Bottom of the lowest band, from local energies, in a body-centred tetragonal lattice with space group I4̄2d

A particle in the infinite continuum has H = −∇² + V, where

V = C₁
C₁ = cos(2x + y) cos z − cos(2x − y) sin z + cos(x + 2y) sin z + cos(x − 2y) cos z

The coordinates are the phases bᵢ·r of the conventional cell's reciprocal basis, so ∇² = ∂x² + ∂y² + 0.75∂z², with energies in units of ħ²b₁²/2m. Reciprocal vectors G = (h, j, l) have integer entries with h + j + l even, and |G|² = h² + j² + 0.75l². Bound the least energy E₀, which is measured from V's mean.

Bounds are rounded outwards (lower ones down, upper ones up). Percentages come from the printed numbers.

Term by term V ≥ −(1×4) = −4, and subdividing the cell proves V ≥ v = −2.49. To improve on E₀ ≥ −2.49, write H = (∇ + ∇S)†·(∇ + ∇S) + ε, with S real and periodic. Here ε = V + ∇²S − |∇S|² is the local energy of exp(−S). The first term is nonnegative and annihilates exp(−S), so min ε ≤ E₀ ≤ max ε (Barta).

Build S from C₁. Each symmetrized wave C below has −∇²C = tC, so its coefficient in ∇Cᵢ·∇Cⱼ is that in CᵢCⱼ times (tᵢ + tⱼ − t)/2.

wave | t | size at most
C₁ | 5.75 | 4
C₂ = sin x sin y sin 2z | 5 | 1
C₃ = cos 2x sin 2z − cos 2y sin 2z | 7 | 2
C₄ = sin 3x sin y − sin x sin 3y | 10 | 2
C₅ = cos 3x cos y cos 2z + cos x cos 3y cos 2z | 13 | 2
C₆ = cos 4x sin 2z − cos 4y sin 2z | 19 | 2
C₇ = cos 4x cos 2y + cos 2x cos 4y | 20 | 2
C₈ = sin 3x sin 3y sin 2z | 21 | 1
C₉ = sin 4x sin 2y cos 2z − sin 2x sin 4y cos 2z | 23 | 2

C₁² = 1 + C₂ + (1/2) C₃ + C₄ + C₅ − (1/2) C₆ + (1/2) C₇ − C₈ − (1/2) C₉, so |∇C₁|² = 23/4 + (13/4) C₂ + (9/8) C₃ + (3/4) C₄ − (3/4) C₅ + (15/8) C₆ − (17/8) C₇ + (19/4) C₈ + (23/8) C₉

For S = s₁C₁, ε has mean −5.75 s₁², and its terms include C₁ times 1 − 5.75 s₁.

The coefficient 4/23 would make ∇²S cancel V. Tuned for a term-by-term estimate, S = 0.17 C₁ gives
ε = −0.166175 + 0.0225 C₁ − 0.093925 C₂ − 0.0325125 C₃ − 0.021675 C₄ + 0.021675 C₅ − 0.0541875 C₆ + 0.0614125 C₇ − 0.137275 C₈ − 0.0830875 C₉.
The waves add up to at most 0.8703 in size, so E₀ ≥ −1.037.

Tuned for the true minimum, S = 0.15 C₁ gives
ε = −0.129375 + 0.1375 C₁ − 0.073125 C₂ − 0.0253125 C₃ − 0.016875 C₄ + 0.016875 C₅ − 0.0421875 C₆ + 0.0478125 C₇ − 0.106875 C₈ − 0.0646875 C₉.
Subdivision proves −0.476 ≤ ε ≤ 0.35 everywhere.

Since min ε is concave in S, it can be maximized numerically, and then proved by subdivision. The listed waves join S in order of their terms' sizes in the last ε above. The shortfall is measured from the upper end of −0.17276 ≤ E₀ ≤ −0.17275, which Ritz's method and a Schur complement give in 519 fully symmetric functions (the ground state is positive, so it has that symmetry).

waves in S | rounded coefficient of C₁ | E₀ ≥ | relative shortfall | time
C₁ | 0.15 | −0.474 | 174% | 0.1 s
+ C₈, C₉ | 0.16 | −0.386 | 123% | 0.8 s
+ C₂, C₆, C₇ | 0.17 | −0.254 | 47% | 4.2 s
+ C₃, C₄, C₅ | 0.17 | −0.205 | 19% | 0.6 s
+ 9 more from the previous row's ε | 0.17 | −0.193 | 12% | 1.1 s

Second-order perturbation theory gives −1²×1/5.75 ≈ −0.17391, which is provably too low, by about 0.67% of |E₀|.

Scale V by λ, and compare the first row's bound and relative shortfall with those of the Schur complement on the 7 functions of least t, which lowers λV among the rest to a floor proved afresh for each λ. Barta's bounds use the unrounded coefficients.

λ | E₀ at most | floor of λV | rounded coefficient in S | Barta | Schur
0.25 | −0.01086481 | −0.623 | 0.043 | −0.0337 (210%) | −0.01086561 (0.0074%)
1 | −0.17275 | −2.49 | 0.15 | −0.474 (174%) | −0.17372 (0.56%)
4 | −2.58 | −9.96 | 0.42 | −4.38 (70%) | −4.57 (77%)
16 | −23.3 | −39.9 | 0.95 | −26.7 (15%) | −39.1 (68%)

Barta's bound is the higher only at λ = 4 and 16.